Temple's bound for an excited level of Li₄H₂¹³⁺ as a piece of the square lattice

Nuclei 1–6, of charges 3, 3, 1, 1, 3, 3, are fixed in the xy plane at (0,0), (1,0), (1,1), (2,1), (2,2) and (3,2), in units of 0.5. An electron in ℝ³, at distances r₁, …, r₆ from them, has H = −½Δ − 3/r₁ − 3/r₂ − 1/r₃ − 1/r₄ − 3/r₅ − 3/r₆ in atomic units. We enclose the lowest level E that transforms like x under C₂h, about the centroid, from a trial function's mean ⟨H⟩ and variance σ².

Bounds are rounded outwards (lower ones down, upper ones up), and gaps come from the printed numbers. Each basis's ⟨H⟩ and Eckart's numerator are rounded up, and ρ and Eckart's denominator down.

The point group C₂h makes the sites within {1,6}, {2,5} and {3,4} equivalent. The distances, which the sums use unrounded, are
site | to 1 | to 2 | to 3 | to 4 | to 5 | to 6 | others' charge/distance, summed
1 | 0 | 0.5 | 0.707 | 1.12 | 1.41 | 1.80 | 12.1
2 | 0.5 | 0 | 0.5 | 0.707 | 1.12 | 1.41 | 14.2
3 | 0.707 | 0.5 | 0 | 0.5 | 0.707 | 1.12 | 19.2

All trial functions below have E's symmetry. If ρ is at most the next level of that symmetry, then ⟨(H−E)(H−ρ)⟩ ≥ 0, so E ≥ ⟨H⟩ − σ²/(ρ − ⟨H⟩) once ⟨H⟩ < ρ. Birman–Schwinger with N Sturmian shells on each of the 6 sites and a bounded tail certifies these floors under the first three such levels:
N | lowest | second | third | time
2 | −25.0 | −21.0 | −15.2 | 20 ms
4 | −19.6 | −14.1 | −11.3 | 20 ms
6 | −18.6 | −12.9 | −10.4 | 50 ms
8 | −18.4 | −12.7 | −10.1 | 0.3 s
12 | −18.3 | −12.6 | −9.89 | 3.1 s
13 | −18.27 | −12.52 | −9.879 | 2.2 s
So take ρ = −12.6.

As a first trial function u, add up
7e^(−8rᵢ²) + 3e^(−50rᵢ²) for i = 1, and its negative for i = 6;
2e^(−1.5rᵢ²) + 10e^(−8rᵢ²) + 4e^(−50rᵢ²) for i = 2, and its negative for i = 5;
2e^(−1.5rᵢ²) + 2e^(−8rᵢ²) for i = 3, and its negative for i = 4.
With T = −½Δ and V = T − H, normalized u has ⟨T⟩ = 7.76, ⟨V⟩ = 25.75, ‖Tu‖² = 149.8, 2⟨Tu,Vu⟩ = 582.3 and ⟨V²⟩ = 790.9. So ⟨H⟩ is in [−18.00, −17.99] and σ² = ‖Hu‖² − ⟨H⟩² ≈ 149.8 − 582.3 + 790.9 − 323.8, from unrounded integrals, is at most 34.6, which gives E ≥ −18.00 − 34.6/5.39 ≥ −24.5.

Now give each site Gaussians with exponents 0.15×2.5ʲ, j = 0–32 for s, 0–16 for p, 0–7 for d and 2–5 for f, and keep their combinations of that symmetry; the interval integrals take 14 s. Temple uses the Ritz vector, and Lehmann's bound is Temple's maximized over the basis, which grows in j or in angular momentum, whichever gives the smaller σ². The split is the percentage of σ² within 0.03 of a site, from 0.03 to 0.3, and beyond 0.3 (uncertified).
basis | size | ⟨H⟩ | σ² ≤ | split | Temple | Lehmann | its gap/(−E)
s, j≤4 | 15 | −17.71 | 49.5 | 38/52/10 | −27.4 | −25.9 | 45%
s, j≤7 | 24 | −18.10 | 26.5 | 77/18/5 | −23.0 | −22.2 | 22%
s, j≤11 | 36 | −18.11 | 7.55 | 58/27/15 | −19.5 | −19.4 | 7.1%
s, j≤16 | 51 | −18.114 | 3.63 | 13/56/31 | −18.78 | −18.67 | 3.0%
sp, j≤16 | 153 | −18.2323 | 0.570 | 81/14/5 | −18.334 | −18.328 | 0.52%
sp, j≤21 | 168 | −18.2323 | 0.161 | 31/49/20 | −18.261 | −18.258 | 0.14%
spd, j≤21 | 240 | −18.23367 | 0.0505 | 90/6/4 | −18.2427 | −18.2424 | 0.048%
spd, j≤26 | 255 | −18.23367 | 0.0102 | 51/31/18 | −18.2355 | −18.2353 | 0.0089%
spd, j≤32 | 273 | −18.233678 | 0.00574 | 14/55/31 | −18.23470 | −18.23449 | 0.0045%
spdf, j≤32 | 321 | −18.233707 | 0.00172 | 24/51/25 | −18.23402 | −18.23397 | 0.0014%
In the last row Temple's bound is 0.00172/5.63 ≈ 0.00031 under ⟨H⟩, and beats the Sturmian floor −18.27.

Raising the top exponent from 3.4×10⁷ to 3.3×10⁹ divides σ² by 5.0 and lifts Temple's bound by 0.0072, while the unrounded ⟨H⟩ moves by less than 10⁻⁹. A missing cusp costs variance in proportion to (charge × ψ)² at the site. The best ψ has |ψ| = 1.7 at {1,6}, |ψ| = 2.3 at {2,5} and |ψ| = 0.47 at {3,4}, which, counting every site, predicts shares of 35%, 64% and <1%; within 0.03 of the sites, the row spd, j≤21 has 37%, 63% and <1%.

Leaving out some of the 321 functions moves the two unrounded bounds as follows:
left out | ⟨H⟩ rises by | Lehmann falls by
j>11 | 4.5×10⁻⁵ | 0.72
exponents up to 0.375 | 3.7×10⁻⁷ | 5.3×10⁻⁷
p | 0.0028 | 0.054
d | 0.00088 | 0.012
f | 2.9×10⁻⁵ | 0.00052
those on {1,6} | 0.14 | 0.27
those on {2,5} | 0.22 | 0.53
those on {3,4} | 0.0018 | 0.034

The second level's floor from N = 2, −21.0, is under E itself and can't serve as ρ. With ρ = −14.1 from N = 4, Temple's last gap would be 0.00042 in place of 0.00031. Lehmann's method with two levels under ρ = −9.88 gives E ≥ −18.23389. Its floor for the second level of this symmetry, with the second Ritz value, puts that level in [−12.49362, −12.49343], which is [5.74008, 5.74046] above E. By Eckart's inequality, at most (⟨H⟩ − E)/(ρ − E) ≤ 0.00019/5.63 ≤ 3.4×10⁻⁵ of the last Ritz vector's squared norm lies outside the true state. Altogether −18.23389 ≤ E ≤ −18.233707.